Six spin-polarized electrons on Haldane's sphere at 2l = 24 with V₁ and V₃ repulsion

N = 6 spin-polarized electrons share the 25 orbitals of one Landau level on a sphere, a finite shell with l = 12. That is one flux quantum below the value 2l = 5 N − 5 of Laughlin's ν = 1/5 state. With n_m the number of pairs of angular momentum 2l − m (m odd), and Haldane's pseudopotentials V_m as coefficients,
H = n₁ + 0.25 n₃.
Bound the ground-state energy E.

After allowing for any numerical error, bounds are rounded outwards (lower ones down, upper ones up). Gaps come from the printed numbers.

The 12 numbers n_m ≥ 0 sum to 15. Spread evenly over the pair states they give 2.888, the mean energy of all 177,100 states. The occupations 1000000000111100000000001 of the L_z orbitals give E ≤ 0.883. An unrestricted determinant (0.1 s) gives E ≤ 0.365. The best vector in 4,370 occupation states (0.1 s) gives E ≤ 0.102. Gaps to the best upper bound are given as shares of the 2.786 gained below that mean.

Minimizing ⟨H⟩ over mean n_m, under conditions that every state obeys, bounds E from below. The rank-k density multipole has the square G_k = 6 + 2 Σ R_k(m) n_m ≥ 0, where the 6j symbol in R_k(m) = 25(−1)^m{12 12 24−m; 12 12 k} makes it a polynomial in x = (24 − m)(25 − m)/312 − 1: R₁ = x, R₂ = (312 x² + x − 104)/207.
The G_k with k ≤ 12 leave the bound at the trivial 0. So does the full linear program, which leaves a gap of 3.7%.

For cubic O, O†O + OO† has no three-body part, so it constrains the n_m too. Its positivity for O = a†a†a† (T1: 31 blocks up to 4×4, 50 ms) leaves the bound as it is. Adding O = a†a†a (T2: 35 blocks up to 12×12, 0.1 s) leaves the bound as it is. In all, 0.000 ≤ E ≤ 0.102. The lower bound doesn't even rule out a zero-energy state.

The mean n_m for m ≤ 19 at each optimum, and the structure factor from all the unrounded n_m (uncertified):
m | x | spread evenly | linear program | best trial
1 | 0.77 | 2.35 | 0 | 0.0002
3 | 0.48 | 2.15 | 0 | 0.41
5 | 0.22 | 1.95 | 8.64 | 4.41
7 | −0.02 | 1.75 | 0 | 3.35
9 | −0.23 | 1.55 | 0 | 1.88
11 | −0.42 | 1.35 | 0 | 1.06
13 | −0.58 | 1.15 | 1.51 | 0.70
15 | −0.71 | 0.95 | 0.39 | 0.68
17 | −0.82 | 0.75 | 3.52 | 0.70
19 | −0.90 | 0.55 | 0.93 | 0.76
G_k/6 for k = 1, …, 12, linear program: 0, 0.62, 0, 1.17, 2.54, 0.58, 0.45, 0.29, 1.36, 1.97, 1.15, 0.99.
Best trial: 0.01, 0.12, 0.54, 1.84, 1.19, 0.82, 0.70, 0.96, 1.13, 1.18, 1.08, 0.91.

With the same H and other fluxes:
2l | E ≥ | E ≤
22 | 0.001 | 0.236
23 | 0.000 | 0.171
24 | 0.000 | 0.102
25 | 0.000 | 0.001
The cusp E(23) + E(25) − 2E(24) lies between −0.204 and 0.172, which leaves its sign open.